CH⁶⁺ at a bond length of 2.5, lowest π state: finding a lower bound with a short, complete proof

An electron moves around two fixed nuclei on the z axis: A, of charge 6, at z = −1.25, and B, of charge 1, at z = 1.25. Its distances are a from A and b from B. E is the lowest level with angular momentum 1 about the z axis. In atomic units, without the constant Coulomb energy between A and B,
  H = −∇²/2 + V, with V = −6/a − 1/b.
A large variational calculation gives E ≈ −4.89068 (computed), and the continuum for this symmetry starts at 0. The task is to prove a lower bound without a basis set, and to find an upper bound.

Use the prolate spheroidal coordinates λ = 2(a + b)/5 and μ = 2(a − b)/5, and let p = λ² − μ², so that λ ≥ 1, −1 ≤ μ ≤ 1 and V = 4μ/p − 28λ/(5p). The lowest state is unique and has no nodes beyond those that its symmetry forces, so it is χ times a function of λ and μ, where χ = x + iy. As ∇²χ = 0, ∇²(χf) = χΔf, where Δf = ∇²f + 2∇χ·∇f/χ. Then
  |∇λ|² = 16(λ² − 1)/(25p), |∇μ|² = 16(1 − μ²)/(25p), ∇λ·∇μ = 0, Δλ = 64λ/(25p), Δμ = −64μ/(25p).

The local energy of φ = χ exp(−S) is
  W = Hφ/φ = V + ΔS/2 − |∇S|²/2.
For any state ψ of this form, integration by parts gives ⟨ψ|H − W|ψ⟩ = ∫|∇ψ − ψ∇φ/φ|²/2 ≥ 0, so E ≥ inf W (Barta's inequality). Here S must be finite inside the region. It may have cusps, but no kink across a surface, which would add a delta function to W. To be checked by hand, the proof must be short, so allow at most 25 terms in the numerator of W minus a constant, as one fraction in λ and μ. Limits are for ε → 0⁺. Proved bounds are rounded outwards, the window comes from the printed bounds, and its percentage is rounded up.

A beam search adds simple terms to S one at a time, within that limit, with constants sized from the variational calculation. At each step it keeps up to three forms of S, judged by their gap to the computed E and the length of the numerator, and in all it tries about 40. The steps below retrace the start of the winning form, and show in hindsight that all but the last fall short of the final bound. Each new term is compared with others that are picked afterwards, from those that do clearly worse, or from the best few of those that are too long for the search.

Start with S = αλ + βμ, for which
  W = −8α²(λ² − 1)/(25p) − 8β²(1 − μ²)/(25p) + 4(8α − 35)λ/(25p) + 4(25 − 8β)μ/(25p).
A search over simple configurations finds a few that bound inf W from above.
  At λ = 1, μ = ε − 1 (at A), εW tends to C₁ = 16α/25 + 16β/25 − 24/5, which must not be negative.
  At λ = 1.5, μ = 1 (on the axis, 0.63 from B), W is W₁ = −8α²/25 + 192α/125 − 128β/125 − 88/25.
So inf W ≤ W₁ + 8C₁/5 = −8α²/25 + 64α/25 − 56/5 = −152/25 − 8(α − 4)²/25. Whatever the coefficients, that is at most −6.

Some candidates for a term γf, with all the coefficients optimized (computed):
  f | terms in the numerator | best γ | inf W
  μ²/λ | 13 | −0.44 | −5.04
  ln(2 − μ) | 11 | 1.8 | −4.92
  1/(2 − μ) | 17 | −1.3 | −4.90
  ln(1 + λ − μ) | 15 | no gain (meaning under about 1% of what is left to gain)
The winning form has f = 1/(2 − μ), for which Δf = (32(1 − μ²)/(2 − μ)³ − 64μ/(2 − μ)²)/(25p), so that S = αλ + βμ + γ/(2 − μ).
The winning form has one more term, ln(1 + λ), which raises inf W to about −4.8928 (computed). But no short proof is found beyond this step, so stop here.
This step's optimum has α ≈ 3.80, β ≈ 3.87 and γ ≈ −1.35. To leave room to round the coefficients, aim for E ≥ −4.904.

Round the coefficients to fractions one at a time, optimizing the rest again. Repeat with larger denominators, and keep the shortest proof found. With S = 3.8λ + 3.87μ − 1.345/(2 − μ),
  p(V + 4.904) = 4.904λ² − 5.6λ + 4μ − 4.904μ²
  pΔS/2 = 4.864λ − 4.9536μ + 1.7216μ/(2 − μ)² − 0.8608(1 − μ²)/(2 − μ)³
  p|∇S|²/2 = 4.6208(λ² − 1) + 0.32(1 − μ²)(3.87 − 1.345/(2 − μ)²)²
The variables separate, as p(W + 4.904) = F + G with
  F = 4.6208 − 0.736λ + 0.2832λ²
  G = −0.9536μ − 4.904μ² + 1.7216μ/(2 − μ)² − 0.8608(1 − μ²)/(2 − μ)³ − 0.32(1 − μ²)(3.87 − 1.345/(2 − μ)²)²
Numerically, F is lowest near λ = 1.30, at 4.14261, and G near μ = −0.93, at −4.14186. As p > 0, it is enough to prove F ≥ 4.1422 and G ≥ −4.1422.
Clearing the denominators of F,
  N = 5000(F − 4.1422) = 2393 − 3680λ + 1416λ²
Put λ = 1 + w, with w ≥ 0. Then
  N = 129 − 848w + 1416w²
Rounding each coefficient down gives N ≥ Q, where
  Q = 129 − 848w + 1410w²
    Its terms come closest to cancelling near w = 0.3, so try simple squares, including some that are small there, and choose among them by linear programming:
    = 19(2 − 7w)² + 53(1 − 3w)² + 2w + 2w²
Clearing the denominators of G,
  M = 125000(2 − μ)⁴(4.1422 + G) = 77271 − 2816μ − 182083μ² + 8424μ³ + 121711μ⁴ − 7808μ⁵ − 13924μ⁶
Put μ = 1 − 2v, with 0 ≤ v ≤ 1. Then
  M = 775 − 45100v + 1146060v² − 1109664v³ − 2019024v⁴ + 2923264v⁵ − 891136v⁶
    = 750(1 − 31v + 30v²)² + 3440v²(6 − 7v²)² + 288400v³(1 − v)³ + 256920v³(1 − v)⁴ + 16v(1 − v)(1 − v²)²(75 + 16099v) + 25 + 200v + 86v² + 584v⁴ + 176v⁵ + 664v⁷
In the final forms, every term is a product of squares and of factors that are nonnegative in the allowed ranges, so W ≥ −4.904 everywhere, and E ≥ −4.904.

For an upper bound, try ψ = χP exp(−S), with S = αλ and P a polynomial. With the parameters optimized (computed), a constant polynomial gives −2.9505. Add up to three more terms, one at a time, for as long as each closes at least 5% of the gap to the computed E and leaves the working short.
For the first of them, 10 candidates are tried. The best, and a few of those that do clearly worse, would give:
  μ⁴: −3.0243
  λ²: −2.9509
  λ³: −2.9509
  μ: −3.8820
Keep μ.
The other nine are tried for the next term, and are listed in the same way:
  λ²μ²: −4.3983
  μ²: −4.5031
  λ²: −3.8820
  λ³: −3.8820
Keep μ².
The other eight are tried for the next term, and are listed in the same way:
  μ⁴: −4.5188
  λ³: −4.5031
  λ²μ²: −4.5031
  μ³: −4.7880
Keep μ³.

Take S = 11λ/3 and P = 1 − 4μ + 14μ² − 14μ³. By the variational principle E ≤ ⟨WP² + |∇P|²/2⟩/⟨P²⟩, where ⟨X⟩ is the mean of X with weight |χ|² exp(−2S). Here
  W = V + ΔS/2 − |∇S|²/2 = 4(242 − 51λ + 225μ − 242λ²)/(225p)
  P² = 1 − 8μ + 44μ² − 140μ³ + 308μ⁴ − 392μ⁵ + 196μ⁶
  |∇P|²/2 = 32(4 − 56μ + 276μ² − 532μ³ + 161μ⁴ + 588μ⁵ − 441μ⁶)/(25p)
The volume element times |χ|² is proportional to (1 − μ²)(λ² − 1)(λ² − μ²), with μ from −1 to 1 and λ from 1 to ∞. Every integrand is then a polynomial times exp(−kλ), and the integrals Aₙ of λⁿ exp(−kλ) obey Aₙ = A₀ + nAₙ₋₁/k.
With the exact means, ⟨P²⟩ ≈ 35.2410 and ⟨WP² + |∇P|²/2⟩ ≈ −168.624, which proves E ≤ −4.7848.

Together, −4.904 ≤ E ≤ −4.7848, a window of 0.1192. The continuum for this symmetry starts at 0, so the state is bound, and the window is at most 2.5% of its binding energy.